The spinless Salpeter equation for two quarks of mass 5 GeV in the Debye-screened Cornell potential

In the continuum in three dimensions (ħ = c = 1, r in GeV⁻¹), H = 2√(p² + 25) + V(r), with V = −0.5e^(−0.2r)/r + (1 − e^(−0.2r)). Bound the lowest level E for ℓ = 0, 1 and 2. Gaps are relative to the binding energy below 11.

Bounds are rounded outwards (lower ones down, upper ones up). Gaps and other percentages come from the printed numbers.

Two local substitutes for the root give lower bounds. One is Herbst's inequality, which in the sector ℓ is |p| ≥ C/r with C = 2Γ(ℓ/2 + 1)²/Γ(ℓ/2 + ½)². It's applied after √(p² + 25) ≥ s|p| + 5√(1 − s²) for any s in [0, 1]. The other uses that the square root is operator monotone: for any φ(r), 25 + p² ≥ M = 25 + φ′ + (2ℓ + 2)φ/r − φ², so H ≥ V + 2√M if M ≥ 0. From above, the root lies below each tangent (25 + p² + μ²)/(2μ), which gives a Schrödinger operator, and Ritz's method can take it exactly in momentum space. All bounds are proved in interval arithmetic. Brackets show the gap to the best bound on the other side.

For ℓ = 0, where the binding energy is about 1.07 (uncertified):
- With C = 2/π and s = 0.41, V + 0.82C/r ≥ 0.227, with its minimum at r ≈ 0.35, and the mass adds about 9.121, so E ≥ 9.34 (55%).
- φ = 0.5/r gives M = 0.25/r² + 25 and E ≥ 8.79 (107%), tightest at r ≈ 0.17.
- φ = 0.15/r + 1.6r/(0.1 + r) gives M = 0.1275/r² + 25 + 4.32/(0.1 + r) − 1.6r/(0.1 + r)² − 2.56r²/(0.1 + r)² and E ≥ 9.890 (3.7%), tightest at r ≈ 0.81.
- φ = 0.151/r + 1.74r/(0.1 + r) − 0.76r e^(−2r) gives M = 0.128199/r² + 25 + 4.69452/(0.1 + r) − 1.74r/(0.1 + r)² − 3.0276r²/(0.1 + r)² − 2.05048e^(−2r) + 1.52r e^(−2r) + 2.6448r²e^(−2r)/(0.1 + r) − 0.5776r²e^(−4r) and E ≥ 9.910 (1.9%), tightest at r ≈ 0.12, 0.48 and 1.2.
- The best φ solves a Klein–Gordon problem: a validated node count shows 25 + p² ≥ max(9.9207 − V, 0)²/4, so E ≥ 9.9207 (0.87%).
- The nonrelativistic tangent μ = 5 adds 10 to the level of p²/5 + V, at most −0.03576, so E ≤ 9.9643 (4.1%).
- The tangent μ = 5.23 adds about 10.01011 to the level of p²/5.23 + V, at most −0.05596, so E ≤ 9.9542 (3.1%).
- The radial function e^(−1.7r) has ⟨V⟩ = −35027/58320 ≈ −0.60060 and ⟨p²⟩ = 2.89, so Jensen's inequality would put its kinetic term below 10.56220. Its momentum density, ∝ p²/(p² + 2.89)⁴, gives about 10.53359, so E ≤ 9.9330 (1.1%).
- Polynomials of 4, 6 and 8 terms times e^(−3r) give E ≤ 9.93140, 9.93026 and 9.93002 (1.1 s).
So 9.9207 ≤ E ≤ 9.93002, a gap of 0.87%. The last Ritz step gained 2.6% of that.

For ℓ = 1, where the binding energy is about 0.612 (uncertified):
- With C = π/2 and s = 0.24, V + 0.48C/r ≥ 0.5123, with its minimum at r ≈ 1.3, and the mass adds about 9.7077, so E ≥ 10.220 (27%).
- φ = 1.5/r gives M = 2.25/r² + 25 and E ≥ 10.193 (32%), tightest at r ≈ 1.2.
- φ = 0.17/r + 1.63r/(1 + r) gives M = 0.4811/r² + 25 + 7.5958/(1 + r) − 1.63r/(1 + r)² − 2.6569r²/(1 + r)² and E ≥ 10.3813 (1.1%), tightest at r ≈ 2.1.
- φ = 0.021/r + 1.72r/(1 + r) + 0.68e^(−2r) gives M = 0.062559/r² + 25 + 8.52776/(1 + r) − 1.72r/(1 + r)² − 2.9584r²/(1 + r)² + 2.69144e^(−2r)/r − 1.36e^(−2r) − 2.3392r e^(−2r)/(1 + r) − 0.4624e^(−4r) and E ≥ 10.3857 (0.39%), tightest at r ≈ 0.73 and 2.2.
- The best φ gives E ≥ 10.388007 (0.014%).
- The nonrelativistic tangent μ = 5 adds 10 to the level of p²/5 + V, at most 0.3943307, so E ≤ 10.394331 (1.0%).
- The tangent μ = 5.14 adds about 10.0038132 to the level of p²/5.14 + V, at most 0.3869636, so E ≤ 10.390777 (0.45%).
- The radial function r e^(−1.2r) has ⟨V⟩ = 207953/1856465 ≈ 0.1120156 and ⟨p²⟩ = 1.44, so Jensen's inequality would put its kinetic term below 10.2839682. Its momentum density, ∝ p⁴/(p² + 1.44)⁶, gives about 10.2796151, so E ≤ 10.391631 (0.59%).
- Polynomials of 4, 6 and 8 terms times r e^(−2.5r) give E ≤ 10.389845, 10.388101 and 10.388090 (1.2 s).
So 10.388007 ≤ E ≤ 10.388090, a gap of 0.014%. The last Ritz step gained 13% of that.

For ℓ = 2, where the binding energy is about 0.419 (uncertified):
- With C = 8/π and s = 0.22, V + 0.44C/r ≥ 0.7186, with its minimum at r ≈ 2.3, and the mass adds about 9.7550, so E ≥ 10.473 (26%).
- φ = 2.5/r gives M = 6.25/r² + 25 and E ≥ 10.464 (28%), tightest at r ≈ 2.2.
- φ = 0.3/r + 0.602r e^(−0.2r) gives M = 1.41/r² + 25 + 3.8528e^(−0.2r) − 0.1204r e^(−0.2r) − 0.362404r²e^(−0.4r) and E ≥ 10.5754 (1.3%), tightest at r ≈ 1.3 and 3.1.
- φ = 0.4/r + 0.28r e^(−0.2r) + 1.397r/(5 + r) gives M = 1.84/r² + 25 + 1.736e^(−0.2r) − 0.056r e^(−0.2r) + 8.6614/(5 + r) − 0.0784r²e^(−0.4r) − 0.78232r²e^(−0.2r)/(5 + r) − 1.397r/(5 + r)² − 1.951609r²/(5 + r)² and E ≥ 10.5789 (0.43%), tightest at r ≈ 1.8 and 3.9.
- The best φ gives E ≥ 10.580675 (0.0043%).
- The nonrelativistic tangent μ = 5 adds 10 to the level of p²/5 + V, at most 0.5849239, so E ≤ 10.584924 (1.0%).
- The tangent μ = 5.12 adds 10.0028125 to the level of p²/5.12 + V, at most 0.5792246, so E ≤ 10.582038 (0.33%).
- The radial function r² e^(−1.1r) has ⟨V⟩ ≈ 0.3473786 and ⟨p²⟩ = 1.21, so Jensen's inequality would put its kinetic term below 10.2391406. Its momentum density, ∝ p⁶/(p² + 1.21)⁸, gives about 10.2371107, so E ≤ 10.584490 (0.91%).
- Polynomials of 4, 6 and 8 terms times r² e^(−2r) give E ≤ 10.58090743, 10.58069305 and 10.58069285 (1.3 s).
So 10.580675 ≤ E ≤ 10.58069285, a gap of 0.0043%. The last Ritz step gained 1.1% of that.

The step from ℓ = 0 to ℓ = 1 is therefore between 0.4579 and 0.4674 GeV.